Jaynes–Cummings–Hubbard model on the chain with third neighbours at filling 1/2

Each site of the infinite chain with third neighbours (short bonds join i to i + 1, and long bonds i to i + 3) holds any number of photons a, and one two-level atom with lowering operator σ, so that n = a†a + σ†σ counts excitations. A site has 2 short bonds and 2 long bonds.
H = −Σ_short K_ij − ¼ Σ_long K_ij + Σ u_i, with K_ij = a_i†a_j + h.c. and u = −6σ†σ − 12(a†σ + σ†a).
Bound e, the lowest energy per site at mean density ⟨n⟩ = 1/2.

Bounds and percentage ranges are rounded outwards (lower ends down, upper ends up). Gaps and other percentages come from the printed numbers.

Anderson's bound writes H as a sum of overlapping cluster Hamiltonians h, each at least its lowest level. A chemical potential handles the density: replacing u by v = u + 15n shifts e by 7.5. Each h conserves N = Σ n, so small N can be diagonalized (levels at or near the minimum are rounded down, to certified floors). For the tail of large N, h is bounded by a sum of one-site floors, since ±K_ij ≤ n_i + n_j, and a tangent to the lower polariton, −3 − √(9 + 144n), gives u ≥ −121/12 − (16/3)n.
A short bond has h = −K₁₂ + 0.4(v₁ + v₂). On |σ, σ⟩, |a, σ⟩, |a, a⟩, |aσ, 0⟩, |a², 0⟩ (symmetrized) it is [7.2, −4.8√2, 0, 0, 0; −4.8√2, 9.6, −4.8√2, −1, 0; 0, −4.8√2, 12, 0, −2; 0, −1, 0, 9.6, −4.8√2; 0, 0, −2, −4.8√2, 12]. For N = 0…2 the lowest levels are 0, −0.5508, −0.534. For whole n the floor is (43/15)n − 121/30 ≥ 2.8n − 121/30 on each end, so h ≥ 2.8N − 121/15, which is at least 0.3333 from N = 3 on.
A long bond has 1/4 times the h of a short bond.
So e ≥ −7.5 − 0.5508 − 0.1377 ≥ −8.189.

Trial states bound e from above. The best Gutzwiller product of one-site states that was found has probabilities P(0), P(1), … ≈ 0.505, 0.490, 0.005, <0.001, … with |⟨a⟩| = 0.38 and |⟨σ⟩| = 0.41. From its unrounded amplitudes, on-site energy −7.6231 and hopping −0.3518 give e ≤ −7.974. Products of clusters of 2 sites, holding 1/2 of the short bonds, give −7.989. Matrix-product states of bond dimension 2, 4, 8 and 12 give −8.011, −8.016, −8.017 and −8.017.

In the table, a cluster's bonds first have equal weights within a class, each with its share of its ends. Then each u, n and bond gets its own weight. The chemical potential is optimized for every entry. Sectors up to the listed N are certified one by one, on symmetric states, which hold the lowest level by Perron–Frobenius. Two 4-rings on one bond include any other bond among their sites. A star is all the bonds at one site. An asterisk means that the tail's floor is reached, so a higher N could do better. Gaps from the reweighted bounds to −8.017 are relative to T = 0.390, the size of the hopping energy in the matrix-product state.
clusters | sites | N ≤ | states in the largest sector | e ≥ (equal) | e ≥ (reweighted) | gap | seconds
bonds | 2, 2 | 18 | 37 | −8.189 | −8.189 | 44% | 0.2
pairs of adjacent bonds of one class | 3, 3 | 5 | 56 | −8.077 | −8.077 | 15% | 0.4
4-rings | 4, 4 | 6 | 310 | −8.083 | −8.074 | 15% | 0.7
4 consecutive sites | 4 | 6 | 310 | −8.075 | −8.074 | 15% | 0.5
stars | 5 | 15 | 19592 | −10.221* | −8.053* | 9.2% | 10
5 consecutive sites | 5 | 8 | 2978 | −8.043 | −8.043 | 6.7% | 0.6
two 4-rings on one bond | 6, 6 | 11 | 93060 | −8.054 | −8.043* | 6.7% | 250
6 consecutive sites | 6 | 13 | 104910 | −8.046 | −8.042* | 6.4% | 76
7 consecutive sites | 7 | 12 | 298609 | −8.157* | −8.033* | 4.1% | 220

For the 7 consecutive sites, leaving the weights of n, of u or of the bonds unoptimized gives −8.033, −8.033 or −8.034. With all weights free, also making equivalent sites agree on every P(n) up to n = 4 gives −8.032. Thus −8.032 ≤ e ≤ −8.017, and the Gutzwiller bound is too high by 11% to 15% of T.

With the hopping scaled by s, using reweighted 5 consecutive sites:
s | e ≥ | Gutzwiller e ≤
1/4 | −7.764 | −7.746
1/2 | −7.849 | −7.815
3/4 | −7.942 | −7.891
5/4 | −8.151 | −8.067
3/2 | −8.266 | −8.168
2 | −8.520 | −8.400
As e is concave in s, the true hopping energy at s = 1 is at least (−8.266 + 8.017)/0.5 = −0.498 and at most (−8.017 + 7.764)/0.75 < −0.337.